Classical Heisenberg spins on the stretched triangular lattice, with J₁ and J₂

The infinite stretched triangular lattice consists of the integer points (x, y) with x + y even, with metric R² = x² + 5y². Each site has a classical unit vector S in three dimensions, and H = Σ J Sᵢ·Sⱼ, counting each pair once, with couplings labelled by symmetry class.

class | R² | example | pairs per site
1 | 4 | (0,0) to (2,0) | 1
2 | 6 | (0,0) to (1,1) | 2

Bound the ground-state energy per site, E₀, for (J₁, J₂) = (3, 1), (8, 7), (20, 13) and (10, 3).

Decimal bounds are rounded outwards (lower ones down, upper ones up). Gaps come from the printed bounds.

The Luttinger–Tisza method relaxes |S| = 1 on every site to ⟨|S|²⟩ = 1 on average. The energy is then a quadratic form in Fourier modes, so E₀ ≥ min λ(k), where λ is Λ = ½ Σ J e^(ik·r), summed over the separations r. Here k·r = ux + vy.
Λ = J₁ cos 2u + 2J₂ cos u cos v

Symmetric points of the zone give:
k₁ = (0°, 0°): J₁ + 2J₂
k₂ = (90°, 90°): −J₁
k₃ = (0°, 180°): J₁ − 2J₂

For (3, 1), in terms of each class's mean C = ⟨Sᵢ·Sⱼ⟩, the energy per site is E = 3C₁ + 2C₂ ≥ −5. A squared sum of the spins a, b, c, … of a cluster is never negative, and averaging it over the cluster's symmetry images constrains these means. Brackets give the classes of its pairs. Elaborate squares can do better than simple ones, but are listed only where they match the best bound from λ.
On the triangle a (0,0), b (2,0), c (1,1) [ab in class 1; ac, bc in 2], L₁ = ⟨|3a + 3b + c|²⟩ = 19 + 18C₁ + 12C₂ ≥ 0. So E + 19/6 = (1/6)L₁ ≥ 0.
In floating point, λ = 5, −3, 1 at the symmetric points. A numerical search suggests the line k = (q, 0). Along it, with t = cos q, λ = 6t² + 2t − 3, which is least at t = −1/6, where it is −19/6. The least found is −19/6, at k = (99.6°, 0°).
Coplanar spins at azimuth k·r on the site at r, with k = (99.6°, 0°), all at polar angle 90° (as whenever none is given), have C = (−0.94438, −0.16677) and E ≤ −3.1666. So −19/6 ≤ E₀ ≤ −3.1666. Relative to the size of the upper bound, the gaps were 58% (bonds) and 0.0021% (squares, at the level of rounding). The lower bound used only ⟨|S|²⟩ = 1, so it holds for every mode. The uniform mode has eigenvalue 5, so at magnetization M, E ≥ −19/6 + (49/6)M², and a field h ≥ 49/3, which adds −hM, saturates the spins.

For (8, 7), E = 8C₁ + 14C₂ ≥ −22.
On the sites of L₁, L₂ = ⟨|a + b + c|²⟩ = 3 + 2C₁ + 4C₂ ≥ 0. So E + 34/3 = (1/12)L₁ + (13/4)L₂ ≥ 0.
Here λ = 22, −8, −6 at the symmetric points. A numerical search suggests the line k = (q, 180°). Along it, with t = cos q, λ = 16t² − 14t − 8, which is least at t = 7/16, where it is −177/16. The least found is −11.0625, at k = (64.1°, 180°). A grid of N steps along each reciprocal period misses at most B(2π/N)²/8, where B sums bounds on Λ's second derivatives in those phases. With B = 29, the grids N = 8, 64, 8192 (refined only where needed, in interval arithmetic) have the least λ = −10.6066, −11.0537, −11.0625, and so prove E₀ ≥ −12.9, −11.089, −11.0626.
Coplanar spins with k = (64.1°, 180°) have C = (−0.6184, −0.4368) and E ≤ −11.0624. So −11.0626 ≤ E₀ ≤ −11.0624. The gaps were 99% (bonds), 2.4% (squares) and 0.0018% (Luttinger–Tisza, all from the grid and rounding).

For (20, 13), E = 20C₁ + 26C₂ ≥ −46. Better, E + 76/3 = (7/12)L₁ + (19/4)L₂ ≥ 0.
Here λ = 46, −20, −6 at the symmetric points. A numerical search suggests the line k = (q, 180°). Along it, with t = cos q, λ = 40t² − 26t − 20, which is least at t = 13/40, where it is −969/40. The least found is −24.2250, at k = (71°, 180°). With B = 59, the grids N = 8, 64, 8192 have the least λ = −23.3345, −24.2088, −24.2250, and so prove E₀ ≥ −27.9, −24.280, −24.2251.
Coplanar spins with k = (71°, 180°) have C = (−0.788011, −0.325568) and E ≤ −24.2249. So −24.2251 ≤ E₀ ≤ −24.2249. The gaps were 90% (bonds), 4.6% (squares) and 0.00083% (Luttinger–Tisza, all from the grid and rounding).

For (10, 3), E = 10C₁ + 6C₂ ≥ −16. Better, E + 21/2 = (1/2)L₁ + (1 + C₁) ≥ 0.
Here λ = 16, −10, 4 at the symmetric points. A numerical search suggests the line k = (q, 0). Along it, with t = cos q, λ = 20t² + 6t − 10, which is least at t = −3/20, where it is −209/20. The least found is −10.4500, at k = (98.6°, 0°). With B = 19, the grids N = 8, 64, 8192 have the least λ = −10, −10.4487, −10.4500, and so prove E₀ ≥ −11.5, −10.472, −10.4501.
Coplanar spins with k = (98.6°, 0°) have C = (−0.955278, −0.149535) and E ≤ −10.4499. So −10.4501 ≤ E₀ ≤ −10.4499. The gaps were 53% (bonds), 0.48% (squares) and 0.0019% (Luttinger–Tisza, all from the grid and rounding).